Borromean windows of AAABB and its parts, in barrier-ringed wells

Particles move in the three-dimensional continuum at zero total momentum, with H = Σkᵢpᵢ² + gΣxᵢⱼ v(rᵢⱼ), p = −i∇ and v(r) = −exp(−r²) + 0.3 exp(−(r/1.5)²). Here k = ħ²/2m is 1 for A and 1 for B, and x is 0.5 for AA, 1 for AB and 0.5 for BB. Like particles are bosons. For AAA, AAB, ABB, AAAB, AABB and AAABB, numbered as written, bound the critical g above which H has negative spectrum. Which can be bound while none of their parts is?

Bounds are rounded outwards (lower ones down, upper ones up), which can only narrow a proved window. The table's ratios come from the printed bounds, and are also rounded outwards.

Counting nodes at zero energy shows that p² + gv first binds at g₀ ∈ [6.4118, 6.4119]. So a pair binds at g₀(kᵢ + kⱼ)/x, which is in [25.647, 25.648] for AA, [12.823, 12.824] for AB and [25.647, 25.648] for BB.
If the kinetic energy T is at least Σaᵢⱼpᵢⱼ², with each pᵢⱼ conjugate to rᵢⱼ, then H ≥ 0 for g ≤ g₀ min(a/x). The naive shares (kᵢ + kⱼ)/(number of bodies − 1) drop each pair's overall motion, and Hall and Post's (kᵢ + kⱼ)(mᵢ + mⱼ)/Σm do not. Better still, take a simplex with squared edges Dᵢⱼ, put (Dⱼₗ − Dᵢₗ)/2Dᵢⱼ of each spectator's pₗ into pᵢⱼ, match T whenever pᵢ = −pⱼ and the rest vanish, and tune D until a is nearly proportional to x. Shares and their equations are exact rationals, used unrounded, and decimals of a/x are rounded down. In the other direction, a trial state has negative energy above g = ⟨T⟩/⟨−Σxv⟩.

AAA. For AA, the naive a/x = 2 gives 12.823, and Hall and Post's 8/3 gives 17.098.

AAB. For AA and AB, the naive a/x = (2, 1) gives 6.411, and Hall and Post's (8/3, 4/3) gives 8.549. Edges D₁₂ = 26 and D₁₃ = 21 give p₁₂ = (p₁ − p₂)/2 and p₁₃ = (p₁ − p₃)/2 − (5/42)p₂. Matching needs
a₁₂ + (338/441) a₁₃ = 2
(1/4) a₁₂ + (505/441) a₁₃ = 2
so T = (668/841) p₁₂² + (1323/841) (p₁₃² + p₂₃²). Now a/x ≥ (1.588, 1.573), and nothing binds up to 10.085.

ABB. For AB and BB, the naive a/x = (1, 2) gives 6.411, and Hall and Post's (4/3, 8/3) gives 8.549. Edges D₁₂ = 21 and D₂₃ = 26 give p₁₂ = (p₁ − p₂)/2 + (5/42)p₃ and p₂₃ = (p₂ − p₃)/2. Matching needs
(505/441) a₁₂ + (1/4) a₂₃ = 2
(338/441) a₁₂ + a₂₃ = 2
so T = (1323/841) (p₁₂² + p₁₃²) + (668/841) p₂₃². Now a/x ≥ (1.573, 1.588), and nothing binds up to 10.085.

AAAB. For AA and AB, the naive a/x = (4/3, 2/3) gives 4.274, and Hall and Post's (2, 1) gives 6.411. Edges D₁₂ = 5 and D₁₄ = 4 give p₁₂ = (p₁ − p₂)/2 and p₁₄ = (p₁ − p₄)/2 − (1/8)(p₂ + p₃). Matching needs
(3/2) a₁₂ + (25/32) a₁₄ = 2
(1/2) a₁₂ + (41/32) a₁₄ = 2
so T = (32/49) (p₁₂² + p₁₃² + p₂₃²) + (64/49) (p₁₄² + p₂₄² + p₃₄²). Now a/x ≥ (64/49, 64/49), and nothing binds up to 8.374.

AABB. For AA, AB and BB, the naive a/x = (4/3, 2/3, 4/3) gives 4.274, and Hall and Post's (2, 1, 2) gives 6.411. Edges D₁₂ = 26, D₁₃ = 24 and D₃₄ = 26 give p₁₂ = (p₁ − p₂)/2, p₁₃ = (p₁ − p₃)/2 − (1/24)p₂ + (1/24)p₄ and p₃₄ = (p₃ − p₄)/2. Matching needs
a₁₂ + (169/144) a₁₃ = 2
(1/4) a₁₂ + (137/96) a₁₃ + (1/4) a₃₄ = 2
(169/144) a₁₃ + a₃₄ = 2
so T = (73/121) p₁₂² + (144/121) (p₁₃² + p₁₄² + p₂₃² + p₂₄²) + (73/121) p₃₄². Now a/x ≥ (1.206, 1.190, 1.206), and nothing binds up to 7.630.

AAABB. For AA, AB and BB, the naive a/x = (1, 1/2, 1) gives 3.205, and Hall and Post's (8/5, 4/5, 8/5) gives 5.129. Edges D₁₂ = 71, D₁₄ = 63 and D₄₅ = 63 give p₁₂ = (p₁ − p₂)/2, p₁₄ = (p₁ − p₄)/2 − (4/63)(p₂ + p₃) and p₄₅ = (p₄ − p₅)/2. Matching needs
(3/2) a₁₂ + 1.2701 a₁₄ ≈ 2
(1/2) a₁₂ + 1.6391 a₁₄ + (1/4) a₄₅ ≈ 2
(3/2) a₁₄ + a₄₅ = 2
so T ≈ 0.4941 (p₁₂² + p₁₃² + p₂₃²) + 0.9911 (p₁₄² + p₁₅² + p₂₄² + p₂₅² + p₃₄² + p₃₅²) + 0.5133 p₄₅². Now a/x ≥ (0.9882, 0.9911, 1.026), and nothing binds up to 6.336.

Sums of correlated Gaussians (their number and time in brackets) give upper bounds. The last column is the critical g relative to the g at which one of the cluster's pairs first binds, so it is at most 1.
cluster | critical g ≥ | ≤, small basis | ≤, large basis | ratio
AAA | 17.098 | 19.616 (8, 0.2 s) | 19.611 (32, 2.8 s) | [0.666, 0.765]
AAB | 10.085 | 11.478 (8, 0.1 s) | 11.461 (32, 1.1 s) | [0.786, 0.894]
ABB | 10.085 | 11.479 (8, 0.1 s) | 11.461 (32, 1 s) | [0.786, 0.894]
AAAB | 8.374 | 9.921 (6, 0.2 s) | 9.900 (28, 4.1 s) | [0.652, 0.773]
AABB | 7.630 | 9.076 (10, 0.5 s) | 9.069 (48, 7.9 s) | [0.594, 0.708]
AAABB | 6.336 | 7.694 (6, 1.0 s) | 7.682 (28, 16 s) | [0.494, 0.600]
AAA is bound with no bound part for 19.611 < g ≤ 25.647. AAB is bound with no bound part for 11.461 < g ≤ 12.823. ABB is bound with no bound part for 11.461 < g ≤ 12.823. AAAB is bound with no bound part for 9.900 < g ≤ 10.085. AABB is bound with no bound part for 9.069 < g ≤ 10.085. AAABB has negative spectrum before any pair does, but AABB is only excluded up to 7.630, so which of them binds first is undecided.